Bounds on ground-state correlations in the Kondo lattice model on the distorted diamond chain at n = 1

Spin-½ electrons move on an infinite one-dimensional lattice with sites A, B and C in each cell. Each site i also has a localized spin ½, labelled i′. Each cell's bonds, with the far end's cell offset in brackets, are of two types:
  α (strong sides): A–B, C–A(1), with t = 1
  β (weak sides): A–C, B–A(1), with t = 0.3
Coordination numbers are 4 for A, and 2 for B and C.

  H = −Σ_bonds t T_ij + Σ_sites J_K S_i·S_i′,

with T_ij = Σ_σ (c†_iσ c_jσ + h.c.), q_i = n_i − 1 and S_i the spin at i. Here J_K = 1. There is n = 1 electron per site, and e is the ground-state energy per site. What can be proved about ⟨S(A0)·S(A0′)⟩ and ⟨q(B0)²⟩ and about other local means, in any ground state averaged over the translations and point symmetries of H? Sites are named by position, so B1 is site B of cell 1.

Bounds and proved ranges are rounded outwards (lower ends down, upper ends up). Percentages and ratios come from the printed numbers.

Averaging also over spin rotations and the particle–hole symmetry changes none of the means bounded here. The state's expectation values (moments) have the given density, and obey four more kinds of constraint. Minimizing and maximizing a mean over all symmetric moments that do so is a semidefinite program, whose dual certifies the range.

Positivity: ⟨O†O⟩ ≥ 0 for every O on one bond, and for all linear combinations of the following. Operators are taken from windows: those of radius 0 to 3, counted in bonds, around the site B0 hold 1, 3, 8 and 10 sites. The largest supplies c_i; {b_i, S_i′ c_i}. That of radius 1 supplies S_i; {n_i, n_i², S_i S_i′}; c_i c_i; c†_i c_j; c_i c_j; q_i c_j; S_i c_j; c†_i c_j c_j; S_i S_j; c†_i c_j c_k; S_i c_l; q_i c_l; S_i b_j; q_i q_j c_k. Here a pair i, j is a bond; a triple i, j, k is any three connected sites; l is two bonds from i; b_iσ = (2n_i,−σ − 1)c_iσ. Adjoints and all spin components are included, and an index may be primed. These involve 700 moments and give e ≥ −1.2517.

Energy: a ground state lies below every trial state. Uncorrelated sites, filled at random so as to minimize just the on-site terms, have energy −0.75. A Fermi sea among frozen local spins (hardly any net spin) gives e ≤ −1.0624. Matrix-product states of bond dimension 16, 40 and 100 give e ≤ −1.2304, −1.2330 and −1.2331. So the moments' energy is held below −1.2331.

Stationarity: ⟨[H, O]⟩ = 0 for every number-conserving O. A search among O of low degree gave 23 independent equations with no new moments, raising the bound to −1.2497.

Stability: the state is a ground state of H − μN for some chemical potential μ, so ⟨O†[H − μN, O]⟩ ≥ 0. This is imposed for linear combinations of one-site operators from the window of radius 1. Particle–hole symmetry allows μ = 0, so they may add or remove particles. For Hermitian O it is the sum rule ⟨[O, [H, O]]⟩ ≥ 0:
  O = q(A0) gives 2⟨T(A0,B0)⟩ + 0.6⟨T(A0,C0)⟩ ≥ 0;
  O = Sᶻ(A0) gives −(2/3)⟨S(A0)·S(A0′)⟩ + 0.5⟨T(A0,B0)⟩ + 0.15⟨T(A0,C0)⟩ ≥ 0.

The table has the proved ranges as constraints are added, and then as some are weakened again.
constraints | ⟨S(A0)·S(A0′)⟩ | ⟨q(B0)²⟩ | seconds
single bonds and energy | −0.680 to 0.209 | 0.061 to 0.854 | 0.2
positivity and energy | −0.396 to −0.124 | 0.182 to 0.348 | 2
+ stationarity | −0.309 to −0.168 | 0.231 to 0.307 | 2
+ stability | −0.309 to −0.168 | 0.231 to 0.307 | 2
all four, with the mean-field ceiling −1.0624 | −0.382 to −0.038 | 0.176 to 0.596 | 2
no energy ceiling | −0.382 to −0.038 | 0.176 to 0.617 | 2
no energy ceiling and no stability | −0.620 to 0.250 | 0.000 to 1.000 | 1
For ⟨S(A0)·S(A0′)⟩, stationarity narrows the range by 48%. With no ceiling it is 2.4 times as wide, and there stability cuts 60% of the range. For ⟨q(B0)²⟩, stationarity narrows the range by 54%. With no ceiling it is 5.8 times as wide, and there stability cuts 56% of the range.

With all constraints, and P_ij = c†_i↑ c†_i↓ c_j↓ c_j↑ + h.c., the proved ranges are these, beside uncertified values.
mean | bonds apart | proved range | best trial state | mean field
⟨q(B0)²⟩ | 0 | 0.231 to 0.307 | 0.261 | 0.327
⟨q(A0)²⟩ | 0 | 0.360 to 0.466 | 0.413 | 0.484
⟨T(A0,B0)⟩ | 1 | 1.114 to 1.256 | 1.190 | 1.359
⟨T(B0,A1)⟩ | 1 | 0.089 to 0.383 | 0.194 | 0.218
⟨S(A0)·S(A0′)⟩ | 0 | −0.309 to −0.168 | −0.258 | −0.044
⟨S(B0)·S(B0′)⟩ | 0 | −0.502 to −0.430 | −0.473 | −0.147
⟨S(A0′)·S(B0′)⟩ | 1 | −0.458 to −0.105 | −0.388 | −0.250
⟨S(A0)·S(B0)⟩ | 1 | −0.206 to −0.143 | −0.174 | −0.199
⟨S(B0)·S(A1)⟩ | 1 | −0.110 to 0.073 | −0.008 | −0.031
⟨S(B0′)·S(A1′)⟩ | 1 | −0.400 to 0.195 | −0.029 | −0.250
⟨S(A0)·S(A1)⟩ | 2 | −0.100 to 0.081 | 0.003 | 0.008
⟨q(A0) q(B0)⟩ | 1 | −0.241 to −0.159 | −0.197 | −0.231
⟨q(B0) q(A1)⟩ | 1 | −0.081 to 0.061 | −0.006 | −0.006
⟨q(A0) q(A1)⟩ | 2 | −0.137 to 0.134 | −0.001 | −0.0003
⟨P(A0,B0)⟩ | 1 | 0.161 to 0.236 | 0.197 | 0.231
⟨P(B0,A1)⟩ | 1 | −0.068 to 0.088 | 0.006 | 0.006

The sign of the spin correlation is antiferromagnetic for ⟨S(A0)·S(A0′)⟩, ⟨S(B0)·S(B0′)⟩, ⟨S(A0′)·S(B0′)⟩ and ⟨S(A0)·S(B0)⟩, and left open for ⟨S(B0)·S(A1)⟩, ⟨S(B0′)·S(A1′)⟩ and ⟨S(A0)·S(A1)⟩. The ranges prove, for instance, ⟨q(A0)²⟩ > ⟨q(B0)²⟩, ⟨T(A0,B0)⟩ > ⟨T(B0,A1)⟩, ⟨S(A0)·S(A0′)⟩ > ⟨S(B0)·S(B0′)⟩ and ⟨S(B0)·S(A1)⟩ > ⟨S(A0)·S(B0)⟩. They exclude the mean-field value of ⟨q(B0)²⟩, ⟨q(A0)²⟩, ⟨T(A0,B0)⟩, ⟨S(A0)·S(A0′)⟩ and ⟨S(B0)·S(B0′)⟩. The energy itself is known to 3.4% of the 0.4831 gained over the uncorrelated sites: −1.2497 ≤ e ≤ −1.2331.